A spin glass with local fields on the square lattice, repeating every 25 sites

The infinite square lattice consists of the integer points (x, y), with metric R² = x² + y². Spins σ = ±1 have H = −Σ J σσ′ − Σ η σ, with bonds on the pairs at R² = 1. The couplings have periods (5,0) and (0,5). Counting x from 0 along each row, the rows y = 0 to 4 of a cell are abcde, fghij, klmno, pqrst, uvwxy. Two letters name a bond, which may cross into the next cell. Unless listed, J = 1 and η = 0.

Sample 1: J = −1 on fg, rw, uy; η = −1 on q; η = 1 on l, m, v, x; η = −2 on j; η = 2 on c, h, p.
Sample 2: J = −1 on de, ij, in, lq; η = −1 on d; η = 1 on x; η = −2 on q, u; η = 2 on h.
Sample 3: J = −1 on ab, de, ey, fj, st; η = −1 on h, i, q, r; η = 1 on l, t; η = −2 on a; η = 2 on e, g, k.
Sample 4: J = −1 on bc, de, di, fg, ot, pq, pt, sx, uv, uy; η = −1 on c, o, q; η = 1 on v; η = −2 on g, l, p, t, y; η = 2 on u.

Bound each sample's ground-state energy per cell, E₀, over all configurations of the infinite lattice.

Per cell, E = −S + 2W, where S is the sum of the strengths |J| and |η|, and W is that sum over the broken (positive) terms. A loop with a negative product of J, or a path [a…b] with a negative product of J and its two end fields, must break one of these terms. If such loops and paths are weighted so that those through each term add to at most its strength, their total weight is at most W. Those tried here repeat no letter, paths have at most 6 terms, and loops must close in the infinite lattice.

Sample 1 has S = 63. Its shortest candidates have 3 terms ([lq], [pq], [qv]), and the best weights give W ≥ 1. Breaking q in every cell (a single letter is a field) would pay for these, but gives abgf no break. Allowing up to 4, 5 terms (12, 43 candidates) gives 5, 6.
The certificate puts weight 1 on [lq], abgf, aeyu, qrwv, [hij], [jotp]. So E₀ ≥ −63 + 2·6 = −51.
Setting σ = +1 on the whole cell breaks fg, rw, uy, j, q, so W = 6 and E₀ = −51. The shortest loops and paths proved 17% of W.

Sample 2 has S = 58. Its shortest candidate has 3 terms ([dx]), and the best weights give W ≥ 1. Breaking dx in every cell would pay for it, but gives hinm no break. Allowing up to 4, 5, 6 terms (8, 16, 53 candidates) gives 4, 5, 7.
The certificate puts weight 1 on hinm, klqp, [deau], [qrsx], dijeyx, [hcwvu], [hgbvq]. So E₀ ≥ −58 + 2·7 = −44.
Setting σ = −1 on the whole cell breaks de, ij, in, lq, h, x, so W = 7 and E₀ = −44. The shortest loops and paths proved 14% of W. A ground state can break terms with spare strength only at zero density, and here these are ab, af, bc, cd, fg, fj, fk, gl, jo, ko, lm, mr, no, ns, ot, pt, pu, rw, st, ty, uy, wx.

Sample 3 has S = 64. Its shortest candidates have 3 terms ([ae], [gh], [lq]), and the best weights give W ≥ 3. Breaking ae, gh, lq in every cell would pay for these, but gives abgf no break. Allowing up to 4, 5 terms (24, 60 candidates) gives 10, 11.
The certificate puts weight 1 on [ae], [gh], abvu, deji, fjok, nots, [afg], [eyt], [kpq], [inml], [klqr]. So E₀ ≥ −64 + 2·11 = −42.
Setting σ = +1 on the whole cell breaks ab, de, ey, fj, st, a, h, i, q, r, so W = 11 and E₀ = −42. The shortest loops and paths proved 27% of W. Strength is spare on bc, bg, cd, ch, cw, dx, gl, hi, hm, mr, pt, pu, qv, rs, rw, sx, uy, vw, wx, xy.

Sample 4 has S = 66. Its shortest candidates have 3 terms ([ot], [pq], [pt], [pu], [qv], [uv]), and the best weights give W ≥ 4. Breaking ot, p, v in every cell would pay for these, but gives abgf no break. Allowing up to 4, 5 terms (27, 63 candidates) gives 10, 11.
The certificate puts weight 1 on [pu], [pt], [qv], abvu, cdih, deyx, klqp, nots, rsxw, [cbg], [gfjo]. So E₀ ≥ −66 + 2·11 = −44.
Setting σ = +1 only on d, u breaks au, bc, cd, dx, fg, ot, pq, pt, pu, sx, v, so W = 11 and E₀ = −44. The shortest loops and paths proved 36% of W. Strength is spare on ae, af, cw, ej, fk, gh, gl, hm, ij, in, ko, lm, mn, mr, qr, ty, uy, vw, l, t, u, y.

All this took 2 s.